Bounding an observable with 2-RDM conditions: 6 electrons in 6 orbitals of the penta-2,4-dieniminium ion

The penta-2,4-dieniminium ion (C₅H₈N⁺, SMILES C=C/C=C/C=[NH2+], with its heavy atoms numbered from the left). Bond lengths in Å: C1–C2 1.34; C2–C3 1.42; C3–C4 1.37; C4–C5 1.40. We keep 6 electrons in 6 localized RHF/6-31G orbitals, and freeze the other 38. Filled in the mean field: 1 = σ(C2–C3), 2 = π(C3–C4–C5), 3 = π(C1–C2). Empty: 4 = π*(C3–C4), 5 = π*(C1–C2), 6 = σ*(C2–C3).

H = Σ h_pq E_pq + ½ Σ (pq|rs)(E_pq E_rs − δ_qr E_ps), where E_pq = a_p†a_q + b_p†b_q, and a and b annihilate up and down electrons. Our bounds are for this finite model, defined by these rounded integrals, with h_pq = h_qp, (pq|rs) = (qp|rs) = (rs|pq) and all others zero. Repulsion integrals under 12 were replaced by their mean field. All energies are in millihartree.
h11 = −3124, h22 = −2037, h33 = −2184, h44 = −2040, h55 = −1780, h66 = −1998, h16 = −7, h23 = −145, h24 = −216, h25 = −1, h34 = −47, h35 = 290, h45 = −19
(11|11) = 732, (11|22) = 304, (11|33) = 406, (11|44) = 455, (11|55) = 371, (11|66) = 668, (22|22) = 418, (22|33) = 207, (22|44) = 389, (22|55) = 189, (22|66) = 301, (33|33) = 423, (33|44) = 288, (33|55) = 434, (33|66) = 410, (44|44) = 490, (44|55) = 255, (44|66) = 452, (55|55) = 495, (55|66) = 383, (66|66) = 662
(13|13) = 30, (14|14) = 26, (15|15) = 19, (16|16) = 153, (24|24) = 95, (34|34) = 39, (35|35) = 124, (36|36) = 17, (45|45) = 17, (46|46) = 29, (56|56) = 17
(11|23) = 42, (11|24) = 96, (11|34) = 18, (11|35) = −111, (11|45) = 35, (22|16) = −51, (22|23) = 15, (22|24) = −43, (22|25) = 33, (22|34) = 45, (22|35) = −33, (22|45) = −16, (33|16) = 61, (33|24) = 47, (33|25) = −24, (33|34) = −46, (33|35) = −25, (33|45) = 32, (44|16) = −82, (44|23) = 38, (44|24) = 53, (44|25) = 17, (44|34) = 58, (44|35) = −55, (55|16) = 74, (55|24) = 36, (55|25) = −35, (55|34) = −58, (55|35) = 27, (55|45) = 25, (66|23) = 37, (66|24) = 93, (66|35) = −110, (66|45) = 43
(12|13) = 12, (12|14) = 14, (12|46) = −14, (13|14) = 13, (13|15) = −23, (13|36) = 12, (13|46) = −22, (13|56) = −17, (14|26) = −12, (14|46) = −23, (15|36) = −13, (15|46) = 13, (15|56) = 16, (16|23) = −17, (16|24) = −30, (16|34) = −56, (16|35) = −34, (16|45) = 25, (23|24) = 20, (23|34) = 14, (23|35) = −17, (24|25) = −17, (24|34) = 14, (24|45) = 13, (25|35) = −15, (26|46) = 12, (34|45) = −14, (35|45) = −33, (36|56) = −15

We want two-sided bounds on A = E32, the one-electron density matrix element between π(C3–C4–C5) and π(C1–C2), in the lowest singlet. Which conditions matter for it? The variational 2-RDM (two-electron reduced density matrix) lower bound, or bootstrap, is a semidefinite program. Its unknowns are the one- and two-body moments (expectation values), and it minimizes ⟨H⟩ under conditions that the true state meets. The moments that it finds, the minimizer, need not be those of any state. They can be taken real, and averaged over spin rotations and the changes of orbitals' signs that leave H unchanged. We start with the sum rules ⟨N⟩ = 6, ⟨E_pq N⟩ = 6⟨E_pq⟩ and ⟨S²⟩ = 0, and with ⟨O†O⟩ ≥ 0 for every O that removes two electrons (the P condition), adds two (Q) or moves one (G). To bound A, we minimize ⟨A⟩ or ⟨−A⟩ instead, with the ceiling ⟨H⟩ ≤ −9567.51, which is just above the energy of the trial state. At each step we try further conditions, going on to larger ones, up to a limit, if none gains much. We shortlist them by their results, and from that list keep the cheapest that narrows the range at least half as much as the best. Tables also give the gain in the energy bound.

For orbital 1, say, α1 = a1†a1, β1 = b1†b1, α1′ = 1 − α1, n1 = E11, m1 = 2 − n1, S1 is its spin, and z1, s1 and d1 project on zero, single and double occupation. A configuration lists the number of electrons in each orbital. We compare with a trial state, here the lowest singlet eigenvector, at −9567.520. Its main configurations, with their weights rounded down, are 222000 93.5%, 220020 3.0%, 202200 1.4%, 022002 0.39%, 121101 0.34%, 202110 0.23%. Numbers are computed in floating point unless they are called proved. Proved bounds are rounded outwards. Unproved energies and gains can be off by 1 in their last digit, as we round them so that they add up. Working uses the printed numbers, an expectation value given without working uses the unrounded moments, and a 0 may be a small number rounded.

The trial state has ⟨A⟩ = 0.0081. Adding λA to H, made Hermitian, would change its energy by λ⟨A⟩ − ½χλ² to second order, with χ = 0.114 per hartree. So actual states with a small extra energy g can shift ⟨A⟩ by about √(2χg). P, Q and G bound the energy by −9573.968, which is g = 6.458 below the ceiling, and that suggests a range of ±0.0384. Diagonalizing H + λA for all λ shows that actual singlet states within that g shift it by −0.0386 and +0.0459 at most.

Step 1. The range is −0.0311 to 0.0579, a width of 0.0890. We always look at the end that is further from the trial state's value. Here that is the upper end, the minimizer of ⟨−A⟩. We show a few of the moments, rounded, in units of 10⁻⁴. We mostly pick ones that differ a lot from the trial state's, or that A or a test below depends on.
moment | meaning | trial state | minimizer
m2 | holes in π(C3–C4–C5) | 398 | 807
n5 | electrons in π*(C1–C2) | 726 | 1327
m1m2 | holes in σ(C2–C3) times holes in π(C3–C4–C5) | 15 | 159
m1n4 | holes in σ(C2–C3) times electrons in π*(C3–C4) | 60 | 189
E32 | an electron from π(C3–C4–C5) to π(C1–C2) | 81 | 579
E53² | a pair from π(C1–C2) to π*(C1–C2) | −3460 | −4043
E32n5 | an electron from π(C3–C4–C5) to π(C1–C2), times electrons in π*(C1–C2) | 237 | 823
Against the trial state, the minimizer changes the terms of H that move no electrons by +37.55. Among the others, it saves most on moving a pair from π(C1–C2) to π*(C1–C2) (−7.23), then an electron from π*(C3–C4) to π*(C1–C2) (−5.65), then a pair from π(C3–C4–C5) to π*(C3–C4) (−3.75).
With K = n4 + n5 + n6 electrons excited, ⟨K(K − 1)⟩/⟨K⟩ would be 1 for double excitations alone. It is 1.04 in the trial state and 1.43 in the minimizer, whose excitations come in larger bunches.

In the first two steps we search separately for broken equations ⟨[H, E_pq]⟩ = 0, and may reserve a numbered test for one of them, even if other kinds of test promise more. To find the other numbered tests, we scan thousands of simple inequalities at the minimizer, and pick a few that it breaks, favouring short ones with a large estimated gain.

(1) An eigenstate's energy doesn't change to first order when π(C1–C2) is rotated into π(C3–C4–C5), so ⟨[H, E23]⟩ = 0. We write out the commutator's largest terms, with the moments as plain numbers, and add the others last.
⟨[H, E23]⟩ = ⟨−245 E32n5 − 124 E52E53 + 216 m3E32 + 58 m3 − 15 E53² − 124 E52E35 − 58 m2 + …⟩ = −245(0.0823) − 124(0.1402) + 216(0.0366) + 58(0.1182) − 15(−0.4043) − 124(−0.0472) − 58(0.0807) + 11.2 ≈ −4.35, which is impossible.

(2) An odd number of electrons in σ(C2–C3), π*(C3–C4) and σ*(C2–C3) leaves a net spin. With Y = m1 − n4 − n6 + 1 and T = S1 + S4 + S6, Y + 2Tz is odd, so its square is at least 1, and averaging over rotations gives 3Y² + 4T² ≥ 3.
⟨Y²⟩ = ⟨1 + 3 m1 − n4 − n6 + 2 z1 + 2 d4 + 2 d6 − 2 m1n4 − 2 m1n6 + 2 n4n6⟩ = 10000 + 3(189) − 664 − 187 + 2(67) + 2(241) + 2(59) − 2(189) − 2(310) + 2(127) = 9706
⟨T²⟩ = ⟨¾ s1 + ¾ s4 + ¾ s6 + 2 S1·S4 + 2 S1·S6 + 2 S4·S6⟩ = ¾(55) + ¾(182) + ¾(68) + 2(13) + 2(−45) + 2(−18) ≈ 129
⟨3Y² + 4T² − 3⟩ = 3(9706) + 4(129) − 30000 = −366, which is impossible. The trial state gives 58.

Erdahl's T2 condition is ⟨O†O + OO†⟩ ≥ 0 for any sum O of products of a creator followed by two annihilators. The three-body terms cancel.
(3) This tests the amplitude for moving two electrons from σ(C2–C3) and π*(C3–C4) to π(C3–C4–C5) and σ*(C2–C3) with the T2 operators u = E21a6, v = E26a1 and w = E46a6, writing (u,v) for ⟨u†v + vu†⟩.
(u,u) = ⟨m1 − ½ m1m2 − ½ m1n6 + ½ m2n6 − 2 S1·S2⟩ = 189 − ½(159) − ½(310) + ½(102) − 2(−8) = 21.5
(v,v) = ⟨m1 − ½ m1m2 − ½ m1n6 + ½ m2n6 − 2 S2·S6⟩ = 189 − ½(159) − ½(310) + ½(102) − 2(7) = −8.5, which is already impossible
(w,w) = ⟨½ n4 + d6 − ½ n4n6⟩ = ½(664) + 59 − ½(127) = 327.5
(u,v) = ⟨−½ m1 + ¼ m1m2 + ¼ m1n6 − ¼ m2n6 + S1·S2 − S1·S6 + S2·S6⟩ = −½(189) + ¼(159) + ¼(310) − ¼(102) + (−8) − (−45) + 7 ≈ 41
(u,w) = ⟨½ E21E64⟩ = ½(230) = 115
(v,w) = ⟨−½ E21E64 − ½ E61E24⟩ = −½(230) − ½(−84) = −73
For O = 2u − 2v − w, (O,O) = 4(21.5) + 4(−8.5) + 327.5 − 8(41) − 4(115) + 4(−73) = −700.5, which is impossible. The trial state gives 152.

T1 is like T2, but for products of three annihilators. Braces limit O to some orbitals. Doublet or quartet limits O to that spin. The Brillouin conditions are ⟨[H, E_pq]⟩ = 0, which holds in any eigenstate.
A condition's cost is its number of Lagrange multipliers: one for an equation or inequality, and r(r + 1)/2 for each spin block with r rows, which makes 2034 for P, Q and G.
To search for good orbitals for a type of condition, we estimate the gains of many choices for the end that we look at, solve with up to three of the most promising, and list the best for that end. Other candidates may just take the orbitals of a numbered test. In all we solve with 21 conditions, and list 10. From a long list like this one we also drop some at random, but never the best of all for that end.
condition | cost | energy gain | least ⟨A⟩ | greatest ⟨A⟩ | width
(3) alone | 1 | 0.346 | −0.0297 | 0.0561 | 0.0858
(1) alone | 1 | 0.000 | −0.0307 | 0.0572 | 0.0879
(3) with any coefficients | 6 | 0.371 | −0.0296 | 0.0561 | 0.0857
Brillouin conditions | 15 | 0.000 | −0.0303 | 0.0561 | 0.0864
(2) for every choice of orbitals | 20 | 0.143 | −0.0305 | 0.0571 | 0.0876
T1 on {1,4,6} | 37 | 0.321 | −0.0300 | 0.0563 | 0.0863
T2 on {1,6} | 39 | 0.006 | −0.0310 | 0.0579 | 0.0889
quartet T2 on {1,2,6} | 45 | 0.267 | −0.0302 | 0.0567 | 0.0869
T1 on {2,3,4,5} | 220 | 2.112 | −0.0240 | 0.0465 | 0.0705
quartet T2 on {2,3,4,5} | 300 | 2.142 | −0.0243 | 0.0462 | 0.0705
The Brillouin conditions close 0% of the energy gap, and 3% of the range. We keep T1 on {2,3,4,5}.

Step 2. We look at the upper end, the minimizer of ⟨−A⟩.
moment | meaning | trial state | minimizer
n5 | electrons in π*(C1–C2) | 726 | 1159
z1 | σ(C2–C3) empty | 46 | 68
m1m2 | holes in σ(C2–C3) times holes in π(C3–C4–C5) | 15 | 107
E32 | an electron from π(C3–C4–C5) to π(C1–C2) | 81 | 465
E53² | a pair from π(C1–C2) to π*(C1–C2) | −3460 | −3903
⟨K(K − 1)⟩/⟨K⟩ is 1.32, against 1.04 in the trial state.

(4) W = 2 S1·S6 + S1·S3 vanishes unless σ(C2–C3) has an unpaired electron. If only orbital 6 has one too, W ≥ −3/2, and if only 3 has, W ≥ −¾. If both have, W is ¾ in the quartet and −¾ ± ½√3 in the doublets. So, rounding down, W ≥ −(13/8) s1.
⟨(13/8) s1 + 2 S1·S6 + S1·S3⟩ = (13/8)(44) + 2(−35) + (−13) = −11.5, which is impossible. The trial state gives 19.3.

(5) This tests the amplitude for moving two electrons from σ(C2–C3) and π*(C3–C4) to π(C3–C4–C5) and σ*(C2–C3) with the T2 operators u = a2†a1a6, v = b4†a6b6 and w = b1†b2a6.
(u,u) = ⟨α1α2′α6 + α1′α2α6′⟩ = ⟨½ m1 − ¼ m1m2 − ¼ m1n6 + ¼ m2n6 − ⅓ S1·S2 + ⅓ S1·S6 − ⅓ S2·S6⟩ = 1
(v,v) = ⟨β4′α6β6 + β4α6′β6′⟩ = ⟨½ n4 + d6 − ½ n4n6⟩ = 270
(w,w) = ⟨β1′β2α6 + β1β2′α6′⟩ = ⟨½ m2 − ¼ m1m2 + ¼ m1n6 − ¼ m2n6 − ⅓ S1·S2 + ⅓ S1·S6 − ⅓ S2·S6⟩ = 346
(u,v) = ⟨−a2†b6†b4a1⟩ = ⟨−⅓ E21E64 − ⅙ E61E24⟩ = −54
(u,w) = ⟨a2†b2†b1a1⟩ = ⟨½ E21²⟩ = 39
(v,w) = ⟨−b1†b6†b4b2⟩ = ⟨−⅙ E12E64 + ⅙ E62E14⟩ = −2
For O = 11u + 2v − w, (O,O) = 121(1) + 4(270) + 346 + 44(−54) − 22(39) − 4(−2) = −1679, which is impossible. The trial state gives 623.

Three sets in braces give the orbitals for each of O's three factors. We can ask that a few orbitals have a positive reduced density matrix, with only the electron numbers and spins that the other orbitals can complete. Its higher moments are new unknowns, shared with any other condition on those orbitals.
We solve with 25 conditions, and list 10.
condition | cost | energy gain | least ⟨A⟩ | greatest ⟨A⟩ | width
(4) alone | 1 | 0.010 | −0.0237 | 0.0463 | 0.0700
(5) with any coefficients | 6 | 0.541 | −0.0219 | 0.0440 | 0.0659
density matrix of {1,6} | 15 | 0.004 | −0.0238 | 0.0464 | 0.0702
Brillouin conditions | 15 | 0.000 | −0.0232 | 0.0449 | 0.0681
T1 on {1,6}{1,6}{3,5} | 39 | 0.532 | −0.0224 | 0.0425 | 0.0649
density matrix of {1,4,6} | 105 | 0.513 | −0.0216 | 0.0440 | 0.0656
(4) for every choice of orbitals | 120 | 0.010 | −0.0237 | 0.0463 | 0.0700
T1 on {1,2,4,6} | 220 | 1.111 | −0.0202 | 0.0413 | 0.0615
T2 on {1,2,3,4}†{1,4}{1,6} | 484 | 1.125 | −0.0195 | 0.0397 | 0.0592
T1 on {1,6}{1,2,6}{3,4,5,6} | 490 | 1.951 | −0.0164 | 0.0347 | 0.0511
We keep T2 on {1,2,3,4}†{1,4}{1,6}.

Step 3. We look at the upper end, the minimizer of ⟨−A⟩.
moment | meaning | trial state | minimizer
d6 | σ*(C2–C3) doubly occupied | 43 | 60
m3 | holes in π(C1–C2) | 742 | 999
n5 | electrons in π*(C1–C2) | 726 | 1078
E32 | an electron from π(C3–C4–C5) to π(C1–C2) | 81 | 397
E53² | a pair from π(C1–C2) to π*(C1–C2) | −3460 | −3810
⟨K(K − 1)⟩/⟨K⟩ is 1.34, against 1.04 in the trial state.

(6) W = S1·S6 − S3·S6 vanishes unless σ*(C2–C3) has an unpaired electron. If only orbital 1 has one too, W ≥ −¾, and if only 3 has, W ≥ −¼. If both have, W is 0 in the quartet and ±½√3 in the doublets. So, rounding down, W ≥ −⅞ s6.
⟨⅞ s6 + S1·S6 − S3·S6⟩ = ⅞(44) + (−36) − 14 = −11.5, which is impossible. The trial state gives 14.7.

(7) This tests the amplitude for moving two electrons from σ(C2–C3) and π*(C1–C2) to π(C1–C2) and σ*(C2–C3) with the T2 operators u = b6†a1a6 and v = b5†a3a6.
(u,u) = ⟨α1α6β6′ + α1′α6′β6⟩ = ⟨½ n6 − d6 + ⅔ S1·S6⟩ = ½(164) − 60 + ⅔(−36) = −2, which is already impossible
(v,v) = ⟨α3β5′α6 + α3′β5α6′⟩ = ⟨½ n6 + ¼ m3n5 − ¼ m3n6 − ¼ n5n6 + ⅓ S3·S5 + ⅓ S3·S6 + ⅓ S5·S6⟩ = ½(164) + ¼(1814) − ¼(189) − ¼(109) + ⅓(−10) + ⅓(14) + ⅓(−8) ≈ 460
(u,v) = ⟨−a3†b6†b5a1⟩ = ⟨−⅓ E31E65 − ⅙ E61E35⟩ = −⅓(247) − ⅙(−85) ≈ −68
For O = 7u + v, (O,O) = 49(−2) + 460 + 14(−68) = −590, which is impossible. The trial state gives 233.

T2′ extends T2 by letting each of its two squares add its own single annihilators, on any of the same orbitals, to O.
We solve with 31 conditions, and list 10.
condition | cost | energy gain | least ⟨A⟩ | greatest ⟨A⟩ | width
(7) alone | 1 | 0.085 | −0.0194 | 0.0388 | 0.0582
(6) alone | 1 | 0.002 | −0.0195 | 0.0396 | 0.0591
(7) with any coefficients | 3 | 0.087 | −0.0194 | 0.0388 | 0.0582
Brillouin conditions | 15 | 0.000 | −0.0187 | 0.0383 | 0.0570
density matrix of {1,3,6} | 105 | 0.083 | −0.0193 | 0.0392 | 0.0585
T1 on {1,3,5,6} | 220 | 0.481 | −0.0180 | 0.0368 | 0.0548
T2′ on {2,4,6} | 606 | 0.054 | −0.0195 | 0.0396 | 0.0591
quartet T2 on {1,2,3,4,5,6}†{1,5,6}{3,5,6} | 666 | 0.732 | −0.0175 | 0.0353 | 0.0528
T1 on {1,3,4,5,6} | 875 | 1.109 | −0.0149 | 0.0328 | 0.0477
quartet T2 on {1,2,3,4,5,6}†{1,4,5,6}{3,4,5,6} | 1830 | 1.347 | −0.0117 | 0.0317 | 0.0434
We keep T1 on {1,3,4,5,6}.

Step 4. We look at the upper end, the minimizer of ⟨−A⟩.
moment | meaning | trial state | minimizer
m3 | holes in π(C1–C2) | 742 | 939
n5 | electrons in π*(C1–C2) | 726 | 1004
E32 | an electron from π(C3–C4–C5) to π(C1–C2) | 81 | 328
E54 | an electron from π*(C3–C4) to π*(C1–C2) | −171 | −307
E53² | a pair from π(C1–C2) to π*(C1–C2) | −3460 | −3746
⟨K(K − 1)⟩/⟨K⟩ is 1.32, against 1.04 in the trial state.

We solve with 20 conditions, and list 10.
condition | cost | energy gain | least ⟨A⟩ | greatest ⟨A⟩ | width
Brillouin conditions | 15 | 0.002 | −0.0144 | 0.0319 | 0.0463
T1 on {1,2,3} | 37 | 0.000 | −0.0149 | 0.0328 | 0.0477
T2′ on {2,3,5} | 606 | 0.000 | −0.0149 | 0.0326 | 0.0475
T2 on {1,6}†{1,6}{2,3,4,5} | 664 | 0.346 | −0.0129 | 0.0296 | 0.0425
T2′ on {1,6}†{1,6}{2,3,4} | 673 | 0.195 | −0.0138 | 0.0311 | 0.0449
T1 on {1,2,3,4,6} | 875 | 0.498 | −0.0122 | 0.0288 | 0.0410
T1 on {1,2,6}{2,3,4}{4,5,6} | 1099 | 0.454 | −0.0114 | 0.0298 | 0.0412
density matrices of {1,3,5,6} and {2,3,4,5} | 1720 | 0.829 | −0.0093 | 0.0268 | 0.0361
quartet T2 on {1,2,3,4,5,6}†{1,3,4,6}{2,3,4,6} | 1830 | 0.652 | −0.0101 | 0.0287 | 0.0388
all of T1 | 2695 | 1.175 | −0.0065 | 0.0236 | 0.0301
We keep the density matrices of {1,3,5,6} and {2,3,4,5}.

Step 5. We look at the upper end, the minimizer of ⟨−A⟩.
moment | meaning | trial state | minimizer
m3 | holes in π(C1–C2) | 742 | 895
n5 | electrons in π*(C1–C2) | 726 | 938
E32 | an electron from π(C3–C4–C5) to π(C1–C2) | 81 | 268
E53² | a pair from π(C1–C2) to π*(C1–C2) | −3460 | −3677
E12E64 | electrons from π(C3–C4–C5) to σ(C2–C3) and from π*(C3–C4) to σ*(C2–C3) | 9 | 36

(8) This tests the amplitude for moving two electrons from π(C3–C4–C5) and π*(C3–C4) to σ(C2–C3) and σ*(C2–C3) with the T2′ operators u = n6a4, v = m1a4 and w = E21a6.
(u,u) = ⟨n6 + 2 d6⟩ = 154 + 2(46) = 246
(v,v) = ⟨m1 + 2 z1⟩ = 160 + 2(51) = 262
(w,w) = ⟨m1 − ½ m1m2 − ½ m1n6 + ½ m2n6 − 2 S1·S2⟩ = 160 − ½(73) − ½(244) + ½(67) − 2(−5) = 45
(u,v) = ⟨m1n6⟩ = 244
(u,w) = ⟨−½ E12E64⟩ = −½(36) = −18
(v,w) = ⟨½ E12E64⟩ = ½(36) = 18
For O = 3u − 3v + 2w, (O,O) = 9(246) + 9(262) + 4(45) − 18(244) + 12(−18) − 12(18) = −72, which is impossible. The trial state gives 202.

We solve with 26 conditions, and list 10.
condition | cost | energy gain | least ⟨A⟩ | greatest ⟨A⟩ | width
(8) with any coefficients | 6 | 0.002 | −0.0093 | 0.0267 | 0.0360
Brillouin conditions | 15 | 0.000 | −0.0089 | 0.0260 | 0.0349
density matrix of {1,2,6} | 105 | 0.013 | −0.0093 | 0.0267 | 0.0360
T2′ on {1,2,6}†{1,4}{1,6} | 480 | 0.013 | −0.0093 | 0.0266 | 0.0359
T1 on {1,6}{2,4,6}{1,2,3,4} | 480 | 0.233 | −0.0074 | 0.0248 | 0.0322
T1 on {1,6}{1,2,3,6}{2,3,4,5,6} | 1008 | 0.315 | −0.0068 | 0.0242 | 0.0310
quartet T2 on {1,2,3,4,5}†{1,3,4,6}{2,3,4,6} | 1275 | 0.262 | −0.0070 | 0.0250 | 0.0320
T2 on {1,2,3,4,5}†{1,6}{1,2,4,6} | 2155 | 0.285 | −0.0074 | 0.0242 | 0.0316
all of T1 | 2695 | 0.627 | −0.0038 | 0.0212 | 0.0250
T2′ on {1,2,3,4,6}†{1,2,4,6}{1,2,3,4,6} | 9790 | 0.442 | −0.0058 | 0.0234 | 0.0292
We keep all of T1.

For comparison, we add whole conditions to P, Q and G in place of ours.
condition | cost | energy gap | width | width with the Brillouin conditions too
all of T1 | 2695 | 0.927 | 0.0301 | 0.0289
all of T2′ | 30201 | 0.107 | 0.0103 | 0.0099

For the conditions that we kept, the Lagrange multipliers write A and −A as constants plus terms with nonnegative expectation values (sum-of-squares certificates, too long to print). Rounding them and the trial state, checking in exact arithmetic and rounding the result outwards proves −0.0039 ≤ ⟨A⟩ ≤ 0.0213.